Local energies of the Kitaev chain in a field

Each cell n ∈ ℤ has two spins ½, with Pauli matrices (Xₙ, Yₙ, Zₙ) and (X′ₙ, Y′ₙ, Z′ₙ), and

H = Σₙ [−ZₙZ′ₙ − Y′ₙYₙ₊₁ − 1.5 (Xₙ + X′ₙ)].

Bound the ground-state energy per cell, e, by Barta's inequality with Jastrow functions.

Bounds are rounded outwards (lower ones down, upper ones up), but a fraction's decimal after ≈ is rounded to the nearest. Gaps come from the printed bounds.

No pattern of turns by π about z, repeating every one or two cells, makes all off-diagonal elements negative. So replace each by minus its size, which gives an energy e′ ≤ e. The gaps below include e − e′. The ground state is then nonnegative, so for any ψ > 0, e′ is an average of the local energy Hψ/ψ per cell over configurations, and at least its minimum. A pattern lists the sites in the order 1, 1′, 2, … and repeats.

For ψ = 1 the local energy is −5 on ↑↑, −3 on ↑↓, −4 on ↑↑↑↓ and −13/3 on ↑↑↑↑↑↓, and a search of all patterns finds nothing lower than −5.

For ψ = Πₙ u^((1/2) ZₙZ′ₙ), lowering Z′ₙ and lowering Zₙ₊₁ multiplies ψ by u^(−Zₙ − Z′ₙ₊₁); lowering Z′ₙ and raising Zₙ₊₁, by u^(−Zₙ + Z′ₙ₊₁); lowering Zₙ, by u^(−Z′ₙ); lowering Z′ₙ, by u^(−Zₙ) (with the values before the move).

pattern | local energy | at u = 6/5
↑↑ | −1 − u⁻² − 3u⁻¹ | −4.1944
↑↓ | 1 − 3u − u² | −4.0400
↑↑↑↓ | −1 − 1.5(u⁻¹ + u) | −4.0500
↑↑↑↑↑↓ | −1 − (1/3)u⁻² − 2u⁻¹ − u | −4.0981

Each piece of the local energy depends on at most four consecutive spins, so a configuration is a path through overlapping words, and the lowest is a cycle. The table shows a few, including the lowest from a search of them all, the pattern ↑↑, so e ≥ −151/36 ≈ −4.1944.

A matrix-product state of bond dimension 16 gives e ≤ −3.309718. Each row below optimizes one factor for every product of z components of its type and of even degree. Distances count places in the order above. The factors printed above were simplified, so a row of the same type can do better. A gap is the distance to −3.309718 as a fraction of |e| ≈ 3.309718.

products | factors | e ≥ | gap | some lowest patterns | time
pairs, distance ≤ 1 | 2 | −4.138 | 25% | ↑↑, ↑↓, ↑↑↓↓ | 0.01 s
pairs, distance ≤ 2 | 4 | −4.138 | 25% | ↑↑, ↑↓, ↑↑↓↓ | 0.01 s
pairs, distance ≤ 3 | 6 | −4.138 | 25% | ↑↑, ↑↓, ↑↑↓↓ | 0.01 s
pairs, distance ≤ 4 | 8 | −4.138 | 25% | ↑↑, ↑↓, ↑↑↓↓ | 0.02 s
pairs, distance ≤ 5 | 10 | −4.138 | 25% | ↑↑, ↑↓, ↑↑↓↓ | 0.06 s
pairs, distance ≤ 6 | 12 | −4.138 | 25% | ↑↑, ↑↓, ↑↑↓↓ | 0.3 s
degree ≤ 4, distance ≤ 3 | 8 | −4.102 | 24% | ↑↑, ↑↑↑↓, ↑↑↓↓ | 0.04 s
degree ≤ 4, distance ≤ 4 | 16 | −4.102 | 24% | ↑↑, ↑↑↑↓, ↑↑↓↓ | 0.04 s

So local energies and that state give −4.102 ≤ e ≤ −3.309718. The lower bound comes from the optimized factors of the row “degree ≤ 4, distance ≤ 3”, by a separate certificate that is not printed. For comparison, locally translation-invariant density matrices on seven spins give e ≥ −3.309737 (0.3 s), a gap of 0.000019, which is 41699 times narrower than the 0.792282 of local energies. Altogether, with those density matrices, −3.309737 ≤ e ≤ −3.309718.